Testing whether energies add for a quadratic-plus-quartic potential in three dimensions

A particle in three dimensions has H = −∇² + V with V = 9r⁴ − r² (ħ²/2m = 1). E₀ is its lowest energy with angular momentum ℓ = 1. Writing ψ = rYf(r), with Y a spherical harmonic, makes f a radial function in 5 dimensions, with ∇²f = f″ + 4f′/r and weight r⁴. Let e₁ and e₂ be the corresponding energies with V replaced by V₁ = 9r⁴/2 − r² and by V₂ = 9r⁴/2. Prove or refute the claim E₀ ≥ e₁ + e₂.

Bounds are rounded outwards (lower ones down, upper ones up). Percentages and bounds on e₁ + e₂ come from the rounded numbers as printed.

Adding the two Hamiltonians counts the kinetic energy twice, so the claim is not automatic. For real W(r), integrating ‖f′ + Wf‖² by parts gives H = A†A + U, with A = d/dr + W and U = V + div W − W², where div W = W′ + 4W/r (it is enough to treat f that vanish near r = 0). As A†A ≥ 0, H ≥ inf U, and a number lies under U if the difference can be written with no negative term.

For V₁. With W = ar, U = 9r⁴/2 − (a² + 1)r² + 5a, and inf U is largest near a = 2.71. For W = 3r,
  div W = 15 and W² = 9r²
  U = 9r⁴/2 − 10r² + 15
  U − 85/9 = 9r⁴/2 − 10r² + 50/9 = (9/2)(r² − 10/9)² ≥ 0
so e₁ ≥ 85/9 > 9.44.

For V₂. With W = ar, U = 9r⁴/2 − a²r² + 5a, and inf U is largest near a = 2.82. For W = 3r,
  div W = 15 and W² = 9r²
  U = 9r⁴/2 − 9r² + 15
  U − 21/2 = 9r⁴/2 − 9r² + 9/2 = (9/2)(r² − 1)² ≥ 0
so e₂ ≥ 21/2 = 10.5.

For V. The state f = e^(−ar²/2) has ⟨rⁿ⁺²⟩/⟨rⁿ⟩ = (n + 5)/(2a), and kinetic energy 5a/2. So ⟨H⟩ = 5a/2 + 315/(4a²) − 5/(2a), which has a minimum near a = 3.90, and a = 4 gives E₀ ≤ 10 + 315/64 − 5/8 = 915/64 < 14.30.

So E₀ ≤ 14.30 < 19.94 ≤ e₁ + e₂, and the claim is false. Numerically (uncertified) e₁ ≈ 10.913, e₂ ≈ 11.736 and E₀ ≈ 14.138, so the sum is off by 60% of the height above the bottom of the well (14.2).